Bosons at fillings 2/3, 2 and 20 of the lowest Landau level, with Yukawa repulsion and a contact force

Spinless bosons on the infinite plane are confined to the lowest Landau level, with ν particles per flux quantum. Lengths are in magnetic lengths. The pair potential is v(r) = 2 exp(−0.4r)/r, with transform v̂(k) = 2 × 2π/√(k² + 0.16). A contact force adds the pseudopotential V₀ = 1. We bound ε, the least interaction energy per particle less the uniform mean field, in this projected model.

Bounds are rounded outwards: lower ones and their terms down, and upper ones (the trial states' energies) up. Gaps and percentages come from the printed numbers.

The guiding centres Rⱼ have a structure factor s = ⟨|Σⱼ exp(ik·Rⱼ)|²⟩/N ≥ 0, averaged over angles and without the mean density's peak. Write x = k² and [f] = ∫s f exp(−x/2) dx. A particle has on average aₘ = 2ν − 2(−1)ᵐ + [Lₘ] ≥ 0 partners of relative angular momentum m, with Laguerre's Lₘ(x). The statistics make aₘ = 0 for odd m. With U = 1 + v̂/(4π), ε = ε₀ + [U]/2, where ε₀ = −½∫U exp(−x/2) dx = −1.936, rounded down. Since s ≥ 0, any W ≤ U has [W] ≤ [U]. A certificate is a W whose moment the constraints bound from below. Interval arithmetic proves each inequality for all x > 0.

ν = 2/3.
W = 1.57L₀ + 0.04L₁ = 1.61 − 0.04x ≤ U

x | 0.5 | 1 | 2 | 4 | 6 | 10 | 15
U | 2.231 | 1.928 | 1.680 | 1.490 | 1.403 | 1.314 | 1.257
W | 1.590 | 1.570 | 1.530 | 1.450 | 1.370 | 1.210 | 1.010

So [W] = 3.06 − 3.22ν + 1.57a₀, and ε ≥ −1.936 + 0.456 = −1.480.

ν = 2.
W = −0.247L₁ + 0.033L₃ = −0.214 + 0.148x + 0.099x²/2 − 0.033x³/6 ≤ U

x | 0.5 | 1 | 2 | 4 | 7.4 | 10 | 15
U | 2.231 | 1.928 | 1.680 | 1.490 | 1.364 | 1.314 | 1.257
W | −0.128 | −0.022 | 0.236 | 0.818 | 1.363 | 0.716 | −5.419

So [W] = 0.428 + 0.428ν, and ε ≥ −1.936 + 0.642 = −1.294.

ν = 20. Use the same certificate.

So [W] = 0.428 + 0.428ν, and ε ≥ −1.936 + 4.494 = 2.558.

From above, a condensate with one vortex in each cell of area 2π has ε = νΣU(G²) exp(−G²/2), over nonzero reciprocal vectors. The triangular lattice's first shells, of six each, have G² = 4π/√3 times 1, 3 and 4, where U = 1.367, 1.214 and 1.185. The table sums all shells, unrounded. Laughlin's 1/p state has aₘ = 0 for m < p, so its energy is at most the largest that the constraints then allow.

State | ν = 2/3 | ν = 2 | ν = 20
triangular vortex lattice | 0.15 | 0.44 | 4.37
square vortex lattice | 0.17 | 0.51 | 5.02
domains of Laughlin's 1/2 and a vortex lattice | −0.01 (lattice at ν = 1) | 1.10 (lattice at ν = 9/4) | –

Optimized lower bounds follow, first from the pair constraints up to a given m, and last with one group of them left out.

Constraints | ν = 2/3 | ν = 2 | ν = 20 | Time
s ≥ 0 alone | −1.94 | −1.94 | −1.94 | –
m ≤ 1 | −1.47 | −1.94 | −1.94 | 0.02 s
m ≤ 3 | −1.47 | −1.30 | 2.56 | 0.03 s
m ≤ 5 | −1.47 | −1.24 | 2.67 | 0.03 s
m ≤ 7 | −1.47 | −1.24 | 2.67 | 0.03 s
m ≤ 11 | −1.47 | −1.23 | 2.69 | 0.05 s
m ≤ 15 | −1.47 | −1.23 | 2.69 | 0.08 s
m ≤ 19 | −1.47 | −1.23 | 2.69 | 0.09 s
m ≤ 19 without the statistics' zeros | −1.47 | −1.94 | −1.94 | –
m ≤ 19 without aₘ ≥ 0 | −1.58 | −1.29 | 2.64 | –

With gaps relative to |ε₀|:
At ν = 2/3, −1.47 ≤ ε ≤ −0.01 (75%).
At ν = 2, −1.23 ≤ ε ≤ 0.44 (86%).
At ν = 20, 2.69 ≤ ε ≤ 4.37 (87%).

The first amplitudes at the relaxations' optima are uncertified, and 0 means under 0.0005.

m | 0 | 2 | 4 | 6
pseudopotential Vₘ | 2.19 | 0.214 | 0.100 | 0.0584
ν = 2/3: aₘ with pair constraints | 0 | 4.84 | 1.55 | 0
ν = 2: aₘ with pair constraints | 3.03 | 13.55 | 0 | 12.36
in the best trial state | 4.64 | 12.26 | 0 | 17.14
ν = 20: aₘ with pair constraints | 44.77 | 123.97 | 0 | 165.88
in the best trial state | 46.38 | 122.63 | 0 | 171.42